Enclosing the natural occupation numbers of chlorobenzene

Chlorobenzene, C₆H₅Cl, is the planar ring C(Cl)–CH–CH–CH–CH–CH, numbered 1 to 6 in that order, with Cl7 on C1. The ring atoms lie on a circle in the yz plane, with z pointing from its centre to C1 and numbers increasing from +z towards +y, and outside bonds are radial. Its bonds, and their symmetric copies, are C1–C2 = 1.40, C2–C3 = 1.40, C3–C4 = 1.40, C1–Cl7 = 1.75 and C–H = 1.09 Å. Ĥ is the Coulomb Hamiltonian of 8 π electrons (50 more are frozen) in 7 orbitals: π₁² π₂² π₃² π₄² of Hartree–Fock (RHF) in cc-pVDZ, and the 3 virtual π combinations closest to the STO-3G space. Its rounded integrals define a finite-basis problem, not the continuum one. Energies are in mEh, with totals counted from E(RHF) = −689.641 Eh. The Fock levels are π₁ −540 (26% each on C1 and Cl7), π₂ −467 (58% on Cl7), π₃ −349, π₄ −335 (29% on C4), π₅ 219, π₆ 224 and π₇ 445. Percentages are uncertified weights of orbitals on atoms and, below, of vectors in excitations i → a of the RHF determinant (only the largest are listed).

ψ is the lowest of 260 ¹A₁ states (in C₂v), and n₁ ≥ … ≥ n₇ are the eigenvalues of its spin-summed one-electron density matrix. Given sharp floors L under its energy and β under the next level, bound them from the energies E and occupations of trial states φ: the normalized Møller–Plesset wavefunctions through a given order. Bounds are rounded outwards. Widths are taken from the printed bounds; other table entries, intermediate steps and diagnostics use unrounded values.

As an exception, sums of occupations come from their rounded bounds. The margin (±) from Weyl's inequality is rounded up.

The second ¹A₁ level (18% π₂ → π₅), rounded down, is β = 306. A verified Cholesky factorization of Ĥ − β plus a rank-one term proves that only ψ lies below it (this step needs the whole matrix, and is not timed below). A converged Temple bound gives L ≈ −67.23046. By Eckart, the angle between φ and ψ has sin²θ ≤ (E − L)/(β − L). Half of any orbital's occupation is a probability, sin²α, and no measurement separates two states by more than their angle, so α moves by at most θ. By min–max this holds for each n_k.

Order 2 lies 4.7449 above L, so θ ≤ arcsin √(4.7449/373.230) ≈ 0.1130. Its n₅ = 0.0463 has α = 0.1528, so ψ's lies between 2 sin²(0.1528 − θ) and 2 sin²(0.1528 + θ), in [0.003, 0.139]. Its n₄ = 1.9547 has α = 1.4197, so ψ's lies between 2 sin²(1.4197 − θ) and 2 sin²(1.4197 + θ), in [1.863, 1.998]. Weyl's inequality with the trace distance gives only n₅ = 0.0463 ± 0.226, which does not even prove it positive. The last column divides by the uncertified true n₅ = 0.0797.
φ | dimension | ms to find φ | E − L | θ ≤ | true θ (uncertified) | n₄ of φ | of ψ | n₅ of φ | of ψ | width/n₅
RHF | 1 | <0.1 | 67.2 | 0.439 | 0.31 | 2 | [1.639, 2] | 0 | [0, 0.361] | 4.5
order 1 | 51 | 0.3 | 15.2 | 0.204 | 0.16 | 1.9751 | [1.807, 2] | 0.0255 | [0, 0.194] | 2.4
order 2 | 222 | 0.5 | 4.74 | 0.113 | 0.089 | 1.9547 | [1.863, 1.998] | 0.0463 | [0.003, 0.139] | 1.7
order 3 | 260 | 0.6 | 1.48 | 0.0631 | 0.049 | 1.9410 | [1.890, 1.977] | 0.0602 | [0.024, 0.111] | 1.1
order 4 | 260 | 0.7 | 0.439 | 0.0343 | 0.026 | 1.9322 | [1.905, 1.955] | 0.0690 | [0.046, 0.097] | 0.64
order 6 | 260 | 0.9 | 0.0308 | 0.00909 | 0.0064 | 1.9241 | [1.917, 1.931] | 0.0771 | [0.070, 0.085] | 0.19
order 8 | 260 | 1 | 0.00143 | 0.00196 | 0.0011 | 1.9218 | [1.9203, 1.9234] | 0.0794 | [0.0778, 0.0810] | 0.040

With order 8's θ ≤ 0.00196:
occupation | φ's natural orbital | in φ | α | in ψ
n₁ | 58% π₂ | 1.9997 | 1.5591 | [1.99962, 1.99982]
n₂ | 65% π₁ | 1.9656 | 1.4392 | [1.9645, 1.9666]
n₃ | 100% π₃ | 1.9226 | 1.3728 | [1.9210, 1.9241]
n₄ | 91% π₄ | 1.9218 | 1.3718 | [1.9203, 1.9234]
n₅ | 100% π₅ | 0.0794 | 0.2006 | [0.0778, 0.0810]
n₆ | 100% π₆ | 0.0786 | 0.1996 | [0.0770, 0.0802]
n₇ | 100% π₇ | 0.0323 | 0.1275 | [0.0313, 0.0334]

The weak occupations, from n₅ on, add up to [0.1861, 0.1946], while 8 less the others gives [0.1860, 0.1946]. Between 0.02 and 1.98, a common rule for choosing active orbitals, lie n₂ to n₇, and provably no others. Lowering L by 0.1 would widen n₅ to [0.067, 0.093], by 1 to [0.043, 0.125] and by 10 to [0.002, 0.252].